Order of two Bloch levels at H in a hexagonal lattice with space group P3̄m1

A particle in the infinite continuum has H = −∇² + V, with

V = −0.5 C₁ − 0.2 C₂
C₁ = cos z
C₂ = cos(x + z) + cos(y − z) + cos(x − y − z)

The coordinates are the phases bᵢ·r of the cell's reciprocal basis, so ∇² = ∂x² + ∂x∂y + ∂y² + 1.5∂z², with energies in units of ħ²b₁²/2m. Reciprocal vectors G = (h, j, l) have integer entries, and |G|² = h² + hj + j² + 1.5l².

At Bloch vectors ±k, with k = (1/3, 1/3, 1/2), sector A is even under (x, y, z) → (−x, −x + y, −z), and odd under (−x + y, y, z). Sector B is odd under (−x + y, y, z) and (−x, −x + y, −z). Bound their lowest levels, E_A and E_B, and Δ = E_B − E_A.

Bounds are rounded outwards (lower ones down, upper ones up), and each term in a sum's upper bound is rounded up. Percentages and bounds on Δ come from the printed numbers.

Term by term, V ≥ v = −(0.5×1 + 0.2×3) = −1.1.

Sector A has symmetrized waves of kinetic energy 17/24, 41/24, 65/24, …, of which six are needed.

function | kinetic energy t | mean square
f₁ = [sin(2x/3 − y/3) − sin(x/3 − 2y/3) − sin(x/3 + y/3)] cos(z/2) | 17/24 | 3/4
f₂ = [sin(4x/3 − 2y/3) − sin(2x/3 − 4y/3) − sin(2x/3 + 2y/3)] cos(z/2) | 41/24 | 3/4
f₃ = sin(5x/3 − 4y/3 − z/2) + sin(5x/3 − y/3 + z/2) − sin(4x/3 − 5y/3 − z/2) − sin(4x/3 + y/3 + z/2) − sin(x/3 − 5y/3 + z/2) − sin(x/3 + 4y/3 − z/2) | 65/24 | 3
f₄ = [sin(2x/3 − y/3) − sin(x/3 − 2y/3) − sin(x/3 + y/3)] cos(3z/2) | 89/24 | 3/4
f₅ = [sin(4x/3 − 2y/3) − sin(2x/3 − 4y/3) − sin(2x/3 + 2y/3)] cos(3z/2) | 113/24 | 3/4
f₆ = sin(5x/3 − 4y/3 − 3z/2) + sin(5x/3 − y/3 + 3z/2) − sin(4x/3 − 5y/3 − 3z/2) − sin(4x/3 + y/3 + 3z/2) − sin(x/3 − 5y/3 + 3z/2) − sin(x/3 + 4y/3 − 3z/2) | 137/24 | 3

C₁f₁ = (1/2) f₁ + (1/2) f₄
C₂f₁ = (1/2) f₁ − (1/2) f₂ + (1/4) f₃ + (1/2) f₄ − (1/2) f₅ + (1/4) f₆
Vf₁ = −0.35 f₁ + 0.1 f₂ − 0.05 f₃ − 0.35 f₄ + 0.1 f₅ − 0.05 f₆

So f₁ has energy θ = 17/24 − 0.35 = 43/120, and squared couplings (after normalization) w₂ = 0.1² = 0.01, w₃ = 0.05²×4 = 0.01, w₄ = 0.35² = 0.1225, w₅ = 0.1² = 0.01 and w₆ = 0.05²×4 = 0.01. Orthogonal to f₁, H ≥ t + v ≥ 41/24 − 1.1 = 73/120. By the Schur complement, any E below 73/120 with Σ w/(t + v − E) ≤ θ − E is a lower bound. At E = 0.264 the sum is 0.01/(1033/3000) + 0.01/(4033/3000) + 0.1225/(7033/3000) + 0.01/(10033/3000) + 0.01/(13033/3000) ≤ 0.0291 + 0.0075 + 0.0523 + 0.0030 + 0.0024 = 0.0943, and θ − E = 283/3000, so E_A ≥ 0.264. Temple's inequality, with variance Σw = 0.1625 and the second level at least 73/120, gives 43/120 − 0.1625/0.25 ≥ −0.292. V averages 0 in f₄, so f₁ + u f₄ has energy (43/120 − 0.7 u + (89/24) u²)/(1 + u²), and u = 0.1 gives E_A ≤ 0.323.

Sector B starts at t = 17/24, 41/24, 65/24, …, of which six are needed.

function | t | mean square
g₁ = [sin(2x/3 − y/3) − sin(x/3 − 2y/3) − sin(x/3 + y/3)] sin(z/2) | 17/24 | 3/4
g₂ = [sin(4x/3 − 2y/3) − sin(2x/3 − 4y/3) − sin(2x/3 + 2y/3)] sin(z/2) | 41/24 | 3/4
g₃ = cos(5x/3 − 4y/3 − z/2) − cos(5x/3 − y/3 + z/2) − cos(4x/3 − 5y/3 − z/2) + cos(4x/3 + y/3 + z/2) + cos(x/3 − 5y/3 + z/2) − cos(x/3 + 4y/3 − z/2) | 65/24 | 3
g₄ = [sin(2x/3 − y/3) − sin(x/3 − 2y/3) − sin(x/3 + y/3)] sin(3z/2) | 89/24 | 3/4
g₅ = [sin(4x/3 − 2y/3) − sin(2x/3 − 4y/3) − sin(2x/3 + 2y/3)] sin(3z/2) | 113/24 | 3/4
g₆ = cos(5x/3 − 4y/3 − 3z/2) − cos(5x/3 − y/3 + 3z/2) − cos(4x/3 − 5y/3 − 3z/2) + cos(4x/3 + y/3 + 3z/2) + cos(x/3 − 5y/3 + 3z/2) − cos(x/3 + 4y/3 − 3z/2) | 137/24 | 3

C₁g₁ = −(1/2) g₁ + (1/2) g₄
C₂g₁ = −(1/2) g₁ + (1/2) g₂ − (1/4) g₃ + (1/2) g₄ − (1/2) g₅ + (1/4) g₆
Vg₁ = 0.35 g₁ − 0.1 g₂ + 0.05 g₃ − 0.35 g₄ + 0.1 g₅ − 0.05 g₆

Here θ = 17/24 + 0.35 = 127/120, and w₂ = 0.1² = 0.01, w₃ = 0.05²×4 = 0.01, w₄ = 0.35² = 0.1225, w₅ = 0.1² = 0.01 and w₆ = 0.05²×4 = 0.01. E must stay below 41/24 − 1.1 = 73/120. At E = 0.58 the sum is 0.01/(17/600) + 0.01/(617/600) + 0.1225/(1217/600) + 0.01/(1817/600) + 0.01/(2417/600) ≤ 0.353 + 0.010 + 0.061 + 0.004 + 0.003 = 0.431, and θ − E = 287/600, so E_B ≥ 0.58. Temple fails, as 73/120 ≤ θ. V averages 0 in g₄, so g₁ + u g₄ has energy (127/120 − 0.7 u + (89/24) u²)/(1 + u²), and u = 0.13 gives E_B ≤ 1.02.

So far 0.257 ≤ Δ ≤ 0.756, which already puts A lower. Now let P project on a sector's n functions of least kinetic energy, listed above or not. Ritz's upper bound ignores the rest. Schur's lower bound keeps the couplings to them, but lowers V to −1.1 among them. Aronszajn's lowers W = V + 1.1 ≥ 0 to WP(PWP)⁻¹PW, and also bounds the second level, which Temple's inequality needs.

sector | n | Ritz (upper) | Schur | Aronszajn | Temple | (upper − best lower)/splitting | time
A | 1 | 0.359 | 0.264 | 0.273 | −0.212 | 12% | 3 ms
A | 4 | 0.345 | 0.281 | 0.288 | 0.199 | 8.2% | 3 ms
A | 11 | 0.30108 | 0.30078 | 0.30079 | 0.29891 | 0.042% | 3 ms
A | 25 | 0.300843 | 0.300812 | 0.300813 | 0.300571 | 0.0043% | 4 ms
A | 60 | 0.30081562 | 0.30081556 | 0.30081556 | 0.30081474 | 8.6×10⁻⁶% | 9 ms
B | 1 | 1.06 | 0.58 | 0.59 | no bound | 68% | 5 ms
B | 4 | 1.042 | 0.966 | 0.970 | 0.893 | 10% | 4 ms
B | 11 | 0.99570 | 0.99532 | 0.99533 | 0.99260 | 0.053% | 6 ms
B | 25 | 0.995399 | 0.995367 | 0.995367 | 0.995063 | 0.0046% | 6 ms
B | 60 | 0.99537033 | 0.99537026 | 0.99537026 | 0.99536906 | 1.0×10⁻⁵% | 11 ms

Hence 0.69455464 ≤ Δ ≤ 0.69455477, and A is lower. Among all the levels at this k (uncertified), E_A is band 1 and E_B is band 6.

First-order perturbation theory gives Δ = 0.7. Second order gives 43/120 − 0.01/1 − 0.01/2 − 0.1225/3 − 0.01/4 − 0.01/5 ≈ 0.2980 for A, which is provably too low, by about 0.41% of |Δ|. For B it gives 127/120 − 0.01/1 − 0.01/2 − 0.1225/3 − 0.01/4 − 0.01/5 ≈ 0.9980, which is provably too high, by about 0.38% of |Δ|.

Against E_B ≈ 0.9953703, at n = 11 the Ritz value, 0.9956908, is 0.0003205 too high and the Schur bound, 0.9953248, is 0.0000455 too low. The omitted part of the state has mean kinetic energy 9.9 and mean potential −0.02 (uncertified), where the bound assumes −1.1. Giving every omitted function the least of their kinetic energies, 161/24, makes the Schur bound 0.9950661, which multiplies its error by 6.7.